Testing a trial state with one node for a Morse-like well

(a) A particle on the line has H = −d²/dx² + V with V = (1/2)e^(−4x) − (1/2)e^(−2x) − 4e^(−x) (ħ²/2m = 1). E₀ < E₁ < … are its levels. Put y = e^(−x) > 0, so that y′ = −y and V = y⁴/2 − y²/2 − 4y. The state ψ = (y − 4/5)φ with φ = y² e^(−2y) has as many nodes as the eigenfunction of E₁, and mean energy C. Prove or refute the claim E₁ ≤ C.
(b) As in (a), with V = (1/2)e^(−4x) − (1/2)e^(−2x) − 6e^(−x) (which becomes y⁴/2 − y²/2 − 6y) and ψ = (y − 1)φ.
(c) As in (a), with V = (1/2)e^(−4x) − (1/2)e^(−2x) − 10e^(−x) (which becomes y⁴/2 − y²/2 − 10y), ψ = (y − 4/3)φ and φ = y⁴ e^(−3y).

Bounds are rounded outwards (lower ones down, upper ones up), and C is rounded towards E₁. Gaps and percentages come from the rounded numbers as printed.

(a) The variational principle covers the trial state only if it is orthogonal to the exact lowest state. Here ψ′/φ = 2y² − 23y/5 + 8/5. Averaging over the normalized φ², ⟨yⁿ⁺¹⟩/⟨yⁿ⟩ = (n + 4)/4, so ⟨y⟩ = 1, ⟨y²⟩ = 5/4, ⟨y³⟩ = 15/8, ⟨y⁴⟩ = 105/32, ⟨y⁵⟩ = 105/16 and ⟨y⁶⟩ = 945/64. Then
  norm = ⟨y² − 8y/5 + 16/25⟩ = 5/4 − 8/5 + 16/25 = 29/100
  kinetic = ⟨4y⁴ − 92y³/5 + 689y²/25 − 368y/25 + 64/25⟩ = 105/8 − 69/2 + 689/20 − 368/25 + 64/25 = 183/200
  potential = ⟨y⁶/2 − 4y⁵/5 − 9y⁴/50 − 16y³/5 + 152y²/25 − 64y/25⟩ = 945/128 − 21/4 − 189/320 − 6 + 38/5 − 64/25 = 1863/3200
so C = (183/200 + 1863/3200)/(29/100) = 4791/928 > 5.162.

The Morse potential V₀ = 25y²/9 − 65y/9 has levels eₙ = −(5/3 − n)² for n < 5/3, and a continuum from 0. Since
  V − V₀ + 1/16 = y⁴/2 − 59y²/18 + 29y/9 + 1/16 = (y − 3/2)²(y²/2 + 3y/2 + 1/216) + (5/54)(y − 3/4)² ≥ 0
min–max gives E₁ ≥ −4/9 − 1/16 = −73/144.

A second Ritz value is always an upper bound. Take φ = y^(1/4) e^(−2y) and the orthogonal χ = (y − 1/8)φ. Matrix elements are taken as (g, Hh) = ∫(g′h′ + Vgh). Averaging over the normalized φ², ⟨yⁿ⁺¹⟩/⟨yⁿ⟩ = (2n + 1)/8, so ⟨y⟩ = 1/8, ⟨y²⟩ = 3/64, ⟨y³⟩ = 15/512, ⟨y⁴⟩ = 105/4096, ⟨y⁵⟩ = 945/32768 and ⟨y⁶⟩ = 10395/262144. Then
  (φ, Hφ) = ⟨y⁴/2 + 7y²/2 − 5y + 1/16⟩ = 105/8192 + 21/128 − 5/8 + 1/16 = −3159/8192
  (φ, Hχ) = ⟨y⁵/2 − y⁴/16 + 7y³/2 − 119y²/16 + 15y/16 − 1/128⟩ = 945/65536 − 105/65536 + 105/1024 − 357/1024 + 15/128 − 1/128 = −1015/8192
  (χ, Hχ) = ⟨y⁶/2 − y⁵/8 + 449y⁴/128 − 79y³/8 + 431y²/128 − 5y/32 + 1/1024⟩ = 10395/524288 − 945/262144 + 47145/524288 − 1185/4096 + 1293/8192 − 5/256 + 1/1024 = −11503/262144
  ‖χ‖² = ⟨y² − y/4 + 1/64⟩ = 3/64 − 1/32 + 1/64 = 1/32
The Ritz values solve (E + 3159/8192)(E + 11503/8192) = 1030225/2097152, so E₀ ≤ −7331/8192 − √((1043/2048)² + 1030225/2097152) < −1.761 and E₁ ≤ −7331/8192 + √((1043/2048)² + 1030225/2097152) < −0.028. That is less than C, so the claim is true here.

So −0.507 ≤ E₁ ≤ −0.028, a gap of 24% of the spacing E₁ − E₀ (2.01). Numerically (uncertified) E₁ ≈ −0.0641. On the same scale the lower bound misses it by 22%, and the upper by 1.8%.

(b) Here ψ′/φ = 2y² − 5y + 2. Averaging over the normalized φ², ⟨yⁿ⁺¹⟩/⟨yⁿ⟩ = (n + 4)/4, so ⟨y⟩ = 1, ⟨y²⟩ = 5/4, ⟨y³⟩ = 15/8, ⟨y⁴⟩ = 105/32, ⟨y⁵⟩ = 105/16 and ⟨y⁶⟩ = 945/64. Then
  norm = ⟨y² − 2y + 1⟩ = 5/4 − 2 + 1 = 1/4
  kinetic = ⟨4y⁴ − 20y³ + 33y² − 20y + 4⟩ = 105/8 − 75/2 + 165/4 − 20 + 4 = 7/8
  potential = ⟨y⁶/2 − y⁵ − 5y³ + 23y²/2 − 6y⟩ = 945/128 − 105/16 − 75/8 + 115/8 − 6 = −23/128
so C = (7/8 − 23/128)/(1/4) = 89/32 > 2.78.

The Morse potential V₀ = 49y²/16 − 77y/8 has levels eₙ = −(9/4 − n)² for n < 9/4, and a continuum from 0. Since
  V − V₀ + 3/50 = y⁴/2 − 57y²/16 + 29y/8 + 3/50 = y(y − 31/20)²(y/2 + 31/20) + (33/800)(y − 6/5)² + y/8000 + 3/5000 ≥ 0
min–max gives E₁ ≥ −25/16 − 3/50 = −649/400.

Take φ = y e^(−2y) and the orthogonal χ = (y − 1/2)φ. Averaging over the normalized φ², ⟨yⁿ⁺¹⟩/⟨yⁿ⟩ = (n + 2)/4, so ⟨y⟩ = 1/2, ⟨y²⟩ = 3/8, ⟨y³⟩ = 3/8, ⟨y⁴⟩ = 15/32, ⟨y⁵⟩ = 45/64 and ⟨y⁶⟩ = 315/256. Then
  (φ, Hφ) = ⟨y⁴/2 + 7y²/2 − 10y + 1⟩ = 15/64 + 21/16 − 5 + 1 = −157/64
  (φ, Hχ) = ⟨y⁵/2 − y⁴/4 + 7y³/2 − 55y²/4 + 7y − 1/2⟩ = 45/128 − 15/128 + 21/16 − 165/32 + 7/2 − 1/2 = −39/64
  (χ, Hχ) = ⟨y⁶/2 − y⁵/2 + 29y⁴/8 − 35y³/2 + 135y²/8 − 9y/2 + 1/4⟩ = 315/512 − 45/128 + 435/256 − 105/16 + 405/64 − 9/4 + 1/4 = −139/512
  ‖χ‖² = ⟨y² − y + 1/4⟩ = 3/8 − 1/2 + 1/4 = 1/8
The Ritz values solve (E + 157/64)(E + 139/64) = 1521/512, so E₀ ≤ −37/16 − √((9/64)² + 1521/512) < −4.04 and E₁ ≤ −37/16 + √((9/64)² + 1521/512) < −0.58. That is less than C, so the claim is true here.

So −1.63 ≤ E₁ ≤ −0.58, a gap of 30% of the spacing E₁ − E₀ (3.53). Numerically (uncertified) E₁ ≈ −0.647. On the same scale the lower bound misses it by 28%, and the upper by 1.9%.

(c) Here ψ′/φ = 3y² − 9y + 16/3. Averaging over the normalized φ², ⟨yⁿ⁺¹⟩/⟨yⁿ⟩ = (n + 8)/6, so ⟨y⟩ = 4/3, ⟨y²⟩ = 2, ⟨y³⟩ = 10/3, ⟨y⁴⟩ = 55/9, ⟨y⁵⟩ = 110/9 and ⟨y⁶⟩ = 715/27. Then
  norm = ⟨y² − 8y/3 + 16/9⟩ = 2 − 32/9 + 16/9 = 2/9
  kinetic = ⟨9y⁴ − 54y³ + 113y² − 96y + 256/9⟩ = 55 − 180 + 226 − 128 + 256/9 = 13/9
  potential = ⟨y⁶/2 − 4y⁵/3 + 7y⁴/18 − 26y³/3 + 232y²/9 − 160y/9⟩ = 715/54 − 440/27 + 385/162 − 260/9 + 464/9 − 640/27 = −139/81
so C = (13/9 − 139/81)/(2/9) = −11/9 > −1.23.

The Morse potential V₀ = 49y²/9 − 161y/9 has levels eₙ = −(10/3 − n)² for n < 10/3, and a continuum from 0. Since
  V − V₀ + 1/9 = y⁴/2 − 107y²/18 + 71y/9 + 1/9 = (y − 2)²(y²/2 + 2y + 1/36) + y²/36 ≥ 0
min–max gives E₁ ≥ −49/9 − 1/9 = −50/9.

Take φ = y³ e^(−3y) and the orthogonal χ = (y − 1)φ. Averaging over the normalized φ², ⟨yⁿ⁺¹⟩/⟨yⁿ⟩ = (n + 6)/6, so ⟨y⟩ = 1, ⟨y²⟩ = 7/6, ⟨y³⟩ = 14/9, ⟨y⁴⟩ = 7/3, ⟨y⁵⟩ = 35/9 and ⟨y⁶⟩ = 385/54. Then
  (φ, Hφ) = ⟨y⁴/2 + 17y²/2 − 28y + 9⟩ = 7/6 + 119/12 − 28 + 9 = −95/12
  (φ, Hχ) = ⟨y⁵/2 − y⁴/2 + 17y³/2 − 79y²/2 + 40y − 9⟩ = 35/18 − 7/6 + 119/9 − 553/12 + 40 − 9 = −13/12
  (χ, Hχ) = ⟨y⁶/2 − y⁵ + 9y⁴ − 51y³ + 173y²/2 − 52y + 9⟩ = 385/108 − 35/9 + 21 − 238/3 + 1211/12 − 52 + 9 = −20/27
  ‖χ‖² = ⟨y² − 2y + 1⟩ = 7/6 − 2 + 1 = 1/6
The Ritz values solve (E + 95/12)(E + 40/9) = 169/24, so E₀ ≤ −445/72 − √((125/72)² + 169/24) < −9.35 and E₁ ≤ −445/72 + √((125/72)² + 169/24) < −3.00. That is less than C, so the claim is true here.

So −5.56 ≤ E₁ ≤ −3.00, a gap of 41% of the spacing E₁ − E₀ (6.27). Numerically (uncertified) E₁ ≈ −3.197. On the same scale the lower bound misses it by 38%, and the upper by 3.1%.